Moment hierarchy for the spin-1/2 XY model in a field on a partly diamond-decorated Shastry–Sutherland lattice, J = (1, 1, 1), h = 0.8

Spins 1/2 with Pauli matrices X, Y, Z sit on the infinite Shastry–Sutherland lattice with each bond of one kind replaced by a bonded pair of sites, each joined to both its ends. Its 2D cell has eight sites (A1 to A4, B1 to B4), and A2(0,1) is A2 shifted by (0,1) cells. Each cell's 18 bonds form three symmetry classes:
class 1, J₁ = 1: A1–A2, A1–A2(0,1), A1–A3, A1–A3(−1,0), A2–A4, A2–A4(−1,0), A3–A4, A3–A4(0,1) (original bonds, making a connected net)
class 2, J₂ = 1: A1–B3, A1–B4, A2–B1, A2–B2, A3–B1, A3–B2, A4–B3(1,−1), A4–B4(1,−1) (making squares)
class 3, J₃ = 1: B1–B2, B3–B4 (making dimers)
H = Σ J (XᵢXⱼ + YᵢYⱼ) − h Σ Zᵢ counts each bond once, with h = 0.8. Bound the ground-state energy per site, e.

Bounds and proved ranges are rounded outwards (lower ends down, upper ends up). Gaps and percentages come from the printed numbers.

Let t₁, t₂, t₃ be the means of ⟨XX + YY⟩ over each class and m(A), m(B) those of ⟨Z⟩ over each letter's sites. Then e = t₁ + t₂ + 0.25 t₃ − 0.4 m(A) − 0.4 m(B). Averaged over spin rotations about z, a bond has ⟨XX⟩ = ⟨YY⟩ = t/2. Squares give a first bound. Products are symmetrized, so that anticommuting strings cancel, and a string outside H is bounded by ±1.
Call A1 site 0 and A2, A3, A2(0,1), A3(−1,0), B3, B4 sites 1 to 6, with T₁ = X₀X₁+X₀X₂+X₀X₃+X₀X₄+Y₀Y₁+Y₀Y₂+Y₀Y₃+Y₀Y₄, T₂ = X₀X₅+X₀X₆+Y₀Y₅+Y₀Y₆ and T₃ = Z₀. For V = −5.36 − 0.62 T₁ − 0.51 T₂ + T₃,
  0 ≤ V² = 28.7296 + 6.6464 T₁ + 5.4672 T₂ − 10.72 T₃ + 0.3844 T₁² + 0.6324 T₁T₂ − 1.24 T₁T₃ + 0.2601 T₂² − 1.02 T₂T₃ + T₃².
On average T₁ = 4t₁, T₂ = 2t₂, T₃ = m(A), T₁² ≤ 40, T₁T₂ ≤ 16, T₁T₃ = 0, T₂² ≤ 8 + 2t₃, T₂T₃ = 0 and T₃² = 1, so 26.5856 t₁ + 10.9344 t₂ + 0.5202 t₃ − 10.72 m(A) ≥ −57.3048.
Call B1 site 0 and A2, A3, B2 sites 1 to 3, with T₁ = X₀X₁+X₀X₂+Y₀Y₁+Y₀Y₂, T₂ = X₀X₃+Y₀Y₃ and T₃ = Z₀. For V = −2.17 − 0.59 T₁ − 0.58 T₂ + T₃,
  0 ≤ V² = 4.7089 + 2.5606 T₁ + 2.5172 T₂ − 4.34 T₃ + 0.3481 T₁² + 0.6844 T₁T₂ − 1.18 T₁T₃ + 0.3364 T₂² − 1.16 T₂T₃ + T₃².
On average T₁ = 2t₂, T₂ = t₃, T₃ = m(B), T₁² ≤ 12, T₁T₂ = 2t₂, T₁T₃ = 0, T₂² ≤ 4, T₂T₃ = 0 and T₃² = 1, so 6.49 t₂ + 2.5172 t₃ − 4.34 m(B) ≥ −11.2317.
Multiplying by 0.03731 and 0.09122 and adding gives e ≥ −3.1626 + R, with the remainder R = 0.0081 t₁ + 0.00002 t₂ + 0.00098 t₃ − 0.00004 m(A) − 0.00411 m(B) (rounded away from zero). Since t₁ ≥ −2, t₂ ≥ −2, t₃ ≥ −2, m(A) ≤ 1 and m(B) ≤ 1, R ≥ −0.02235. So e ≥ −3.1850.

Any state bounds e from above. These repeat a unit along the given cell vectors, perhaps with commuting or disjoint gates on top, so that interval arithmetic can evaluate them on the infinite lattice.
optimized unit | repeated by | e ≤
eight unentangled spins | (1,0) (0,1) | −1.9091
eight spins with 18 commuting gates exp(−iθSᶻSᶻ), one a bond, in local axes | (1,0) (0,1) | −2.0324
one 16-site cluster | (1,1) (1,−1) | −2.0128
one 16-site cluster joined by four 4-site gates | (1,0) (0,2) | −2.0409

The matrix ⟨P†Q⟩ over any list of operators is positive semidefinite in every state. A ground state averaged over symmetries keeps its energy, so entries can be equated under translations and 16 point operations, and many vanish or coincide by spin symmetries and time reversal. Optimizing over the remaining entries, or moments, is a semidefinite program, whose dual certificate is verified in interval arithmetic. Lists are centred on A1 and B1, with 1 included, and reach is the sum of an operator's sites' distances from the centre, in bonds. For example, with A1, A2, B3, A3 as sites 0 to 3, the matrix's real part includes
P \ Q | X₀ | X₁ | X₂ | iZ₀Y₂ | iZ₀Y₃
X₀ | 1 | (1/2)t₁ | (1/2)t₂ | (1/2)t₂ | (1/2)t₁
X₁ | (1/2)t₁ | 1 | ⟨X₁X₂⟩ | 0 | 0
X₂ | (1/2)t₂ | ⟨X₁X₂⟩ | 1 | −⟨Z₀Z₂⟩ | 0
iZ₀Y₂ | (1/2)t₂ | 0 | −⟨Z₀Z₂⟩ | 1 | ⟨X₁X₂⟩
iZ₀Y₃ | (1/2)t₁ | 0 | 0 | ⟨X₁X₂⟩ | 1

rung | operators added (how many at each centre) | moments | e ≥ | relative gap to −2.0409 | uncertified t₁, t₂, t₃, m(A), m(B) | seconds
1 | X, Y, Z to reach 1 (21+12); H's own bond strings to reach 1 (12+6) | 33 | −2.4583 | 20% | −1.34, −1.10, 0.88, 0.03, 0.56 | <0.1
2 | X, Y, Z to reach 2 (63+30); H's own bond strings to reach 2 (14+10) | 115 | −2.4583 | 20% | −1.34, −1.10, 0.88, 0.03, 0.56 | <0.1
3 | other Pauli strings on bonds to reach 2 (49+35) | 232 | −2.1636 | 6.0% | −1.08, −0.98, 0.62, 0.09, 0.56 | 0.1
4 | products of spins two steps apart to reach 3 (252+117) | 1156 | −2.1132 | 3.5% | −1.05, −0.97, 0.63, 0.09, 0.53 | 2
5 | X, Y, Z to reach 3 (129+84); H's own bond strings to reach 4 (64+26); three-spin products to reach 2 (405+81) | 4006 | −2.0895 | 2.4% | −1.04, −0.96, 0.64, 0.09, 0.54 | 43
Three-spin products live on connected triples.

Starting from rung 4's −2.1132, each group of operators is either dropped or extended by one shell, and the extensions' gains were used to choose rung 5:
operators | e ≥ if dropped | next reach (how many) | moments | e ≥ if extended
X, Y, Z | −2.1286 | 3 (129+84) | 1743 | −2.1019
H's own bond strings | −2.1202 | 3 (58+26) | 1593 | −2.1106
other Pauli strings on bonds | −2.1304 | 3 (203+91) | 2335 | −2.1051
products of spins two steps apart | −2.1636 | not run | – | –
three-spin products | absent | 2 (405+81) | 1345 | −2.1041
Dropping products of spins two steps apart costs most, 0.0504 or 70% of that rung's gap. Of the extensions that were run, that of X, Y, Z gains most, 0.0113 or 16% of that rung's gap. Adding other Pauli strings on bonds gained 0.2947 at first, but only 0.0172 of that is lost by dropping them now.

Rung 5 raises the −3.1850 worked out above to −2.0895, with a separate certificate that isn't printed. So −2.0895 ≤ e ≤ −2.0409, which is 0.1318 to 0.1804 below the unentangled state's −1.9091. Diagonalizing 16 sites with periods (1,1) (1,−1) gives an uncertified −2.1064, which the lower bound rules out for the infinite lattice. Minimizing and maximizing a mean under rung 4 and e ≤ −2.0409 bounds it too.
symmetry-averaged mean | rung 5, uncertified | best trial state | proved range
t₁ | −1.041 | −1.009 | −1.128 to −0.893
t₂ | −0.958 | −0.945 | −1.201 to −0.647
t₃ | 0.644 | 0.649 | not run
m(A) | 0.093 | 0.102 | not run
m(B) | 0.536 | 0.521 | 0.107 to 0.825
XX on A1–B1 (2 steps) | 0.417 | not run | 0.256 to 0.527
XX on A1–A4(−1,1) (2 steps) | 0.488 | not run | 0.339 to 0.622
XX on A1–B3(1,0) (3 steps) | −0.397 | not run | −0.536 to −0.191
XX on A1–A2(−1,0) (3 steps) | −0.458 | not run | not run
XX on A1–B1(−1,1) (4 steps) | 0.406 | not run | not run

At other values of h, rung 4 and a state with commuting gates, its repeating unit and angles chosen afresh for each row, give these bounds, beside some of the rung's uncertified means:
h | e ≥ | e ≤ | relative gap | m(A) | m(B) | XX on A1–B1
0.2 | −1.9894 | −1.9081 | 4.3% | 0.02 | 0.16 | 0.48
0.4 | −2.0153 | −1.9343 | 4.2% | 0.04 | 0.30 | 0.47
0.6 | −2.0573 | −1.9764 | 4.1% | 0.06 | 0.43 | 0.44
1 | −2.1813 | −2.1004 | 3.9% | 0.12 | 0.61 | 0.39
1.2 | −2.2597 | −2.1790 | 3.7% | 0.15 | 0.68 | 0.37
1.6 | −2.4424 | −2.3632 | 3.4% | 0.23 | 0.76 | 0.32